Casimir bounds for Ni₆Cu as a 7-site fragment of the triangular lattice

Sites 1, 2, 3, 4, 6, 7 are Ni²⁺ (s = 1); site 5 is Cu²⁺ (s = 1/2). H = Σ J Sᵢ·Sⱼ over 11 bonds (model values, cm⁻¹):
J = 60 on 3–5, 4–5, 5–7
J = 20 on 1–2, 1–3, 2–3, 2–4, 3–4, 4–6, 4–7, 6–7
Bound E₀, the lowest of its 1458 energies, by splitting H into solvable pieces.

Bounds are rounded outwards (lower ones down, upper ones up). Gaps, the slack and its shares come from the printed numbers.

If H is a sum of pieces, E₀ is at least the sum of their lowest eigenvalues. S(A) sums the spins on the sites A, so S(A)² = Σ s(s+1) + 2Σ Sᵢ·Sⱼ. Two such spins of sizes a and b, coupled to c (written a ⊗ b → c), have S(A)·S(B) = [c(c+1) − a(a+1) − b(b+1)]/2.

Minimizing each bond, E₀ ≥ −8×20×1×(1 + 1) − 3×60×(1/2)×(1 + 1) = −500. That would need S₄·S(2,3,5,6,7) = −4×2 − 1 = −9, below its minimum −5.5.

A star is a site with some of its neighbours. A linear program shares the couplings among stars:
  10 S₄·S(2,3,5,6,7) ≥ −10×1×(9/2 + 1) = −55
  10 S₃·S(1,2,4,5) ≥ −10×1×(7/2 + 1) = −45
  10 S₂·S(1,3,4) ≥ −10×1×(3 + 1) = −40
  50 S₅·S(3,4,7) ≥ −50×(1/2)×(3 + 1) = −100
  10 S₇·S(4,5,6) ≥ −10×1×(5/2 + 1) = −35
  10 S₁·S(2,3) ≥ −10×1×(2 + 1) = −30
  10 S₆·S(4,7) ≥ −10×1×(2 + 1) = −30
Pairs in several pieces get their full J: 2×10 = 20 on 1–2, 1–3, 2–3, 2–4, 3–4, 4–6, 4–7, 6–7; 50 + 10 = 60 on 3–5, 4–5, 5–7. So E₀ ≥ −55 − 45 − 40 − 100 − 35 − 30 − 30 = −335. No weights do better: ⟨Sᵢ·Sⱼ⟩ = −1.5 on 1–2, 1–3, 2–3; −1 on 2–4, 3–4, 5–7; −0.5 on 3–5, 4–5; −1.75 on 4–6; −1.25 on 4–7, 6–7 obeys all such inequalities at this energy. But it makes S(1,2,3)² = 6 + 2×(−3×1.5) = −3, below its minimum 0.

Adding triangles:
  60 S₅·S(3,4,7) ≥ −60×(1/2)×(3 + 1) = −120
  10 S(1,2,3)² ≥ 0
  20 S₄·S(2,3) ≥ −20×1×(2 + 1) = −60
  10 S(4,6,7)² ≥ 0
Subtract the squares' s(s+1) terms, 60×2 = 120. So E₀ ≥ −120 − 60 − 120 = −300. Bicliques such as S(1,4)·S(2,3) gain nothing.

Any state's mean energy bounds E₀ from above. A collinear state with 2, 5, 6 down frustrates 1–3, 3–4, 4–7 and gives −3×30 − 5×20 + 3×20 = −130. In a coupled state Sᵢ acts as gᵢS(A) (projection theorem), with g = 1 at first. Joining A to B adds the energy K times the product S(A)·S(B), where K = Σ J gᵢgⱼ over the bonds between them:
  Align S(2,5) to 3/2: g = 1/3 for s = 1/2 and 2/3 for s = 1.
  Align S(4,7) to 2: g = 1/2, inner bonds 20×1 = 20.
  S(4,7) with S₆, 2 ⊗ 1 → 1: product (2 − 6 − 2)/2 = −3, K = 2×20×(1/2) = 20, energy −60; g scales by (6 − 3)/2 = 3/2 and −1/2.
  S(2,5) with S(4,6,7), 3/2 ⊗ 1 → 1/2: product (0.75 − 3.75 − 2)/2 = −2.5, K = 20×(2/3)×(3/4) + 2×60×(1/3)×(3/4) = 40, energy −100; g scales by (3.75 − 2.5)/0.75 = 5/3 and −2/3.
  S(2,4,5,6,7) with S₃, 1/2 ⊗ 1 → 1/2: product (0.75 − 0.75 − 2)/2 = −1, K = 20×(10/9) + 20×(−1/2) + 60×(5/9) = 410/9, energy −410/9; g scales by (0.75 − 1)/0.75 = −1/3 and 4/3.
  S₁ with S(2…7), 1 ⊗ 1/2 → 1/2: product (0.75 − 2 − 0.75)/2 = −1, K = 20×(−10/27) + 20×(4/3) = 520/27, energy −520/27.
So E₀ ≤ 20 − 60 − 100 − 410/9 − 520/27 = −5530/27, with S = 1/2.

method | certified E₀ | relative gap to −218.79
11 bonds | ≥ −500.00 | 129%
+ 51 stars | ≥ −335.00 | 53%
+ 5 triangles | ≥ −300.00 | 37%
+ 4 bicliques | ≥ −300.00 | 37%
+ mixtures of S(A)², S(B)², S(A)·S(B) (0.2 s) | ≥ −232.47 | 6.3%
SDP, ⟨O†O⟩ ≥ 0 for O linear in the spins (21 moments, <0.1 s) | ≥ −325.22 | 49%
SDP, O quadratic (231 moments, <0.1 s) | ≥ −226.65 | 3.6%
collinear | ≤ −130.00 | 41%
coupled | ≤ −204.81 | 6.4%
diagonalization (blocks ≤ 76, <0.1 s) | −218.80 to −218.79 | 0

Uncertified ⟨Sᵢ·Sⱼ⟩ in the ground state (coupled state in brackets): −1.216 (0.370) on 1–2, −0.934 (−1.333) on 1–3, −0.273 (−1.111) on 2–3, −1.361 (−1.250) on 2–4, 0.109 (0.500) on 3–4, −0.558 (−0.556) on 3–5, −0.476 (−0.625) on 4–5, −1.293 (−1.500) on 4–6, 0.649 (1.000) on 4–7, −0.696 (−0.625) on 5–7, −1.430 (−1.500) on 6–7. The last split's slack, −218.79 + 300 = 81.21, divides among its pieces by how far their means in that state (from unrounded correlations) exceed their minima:
piece | mean | minimum | share
20 S₄·S(2,3) | −25 | −60 | 43%
10 S(4,6,7)² | 18.5 | 0 | 23%
60 S₅·S(3,4,7) | −104 | −120 | 20%
10 S(1,2,3)² | 11.6 | 0 | 14%

Diagonalization finds S = 1/2 for the ground state. It puts other total spins, led by 3/2, above −197.27, so at least 21.52 cm⁻¹ higher.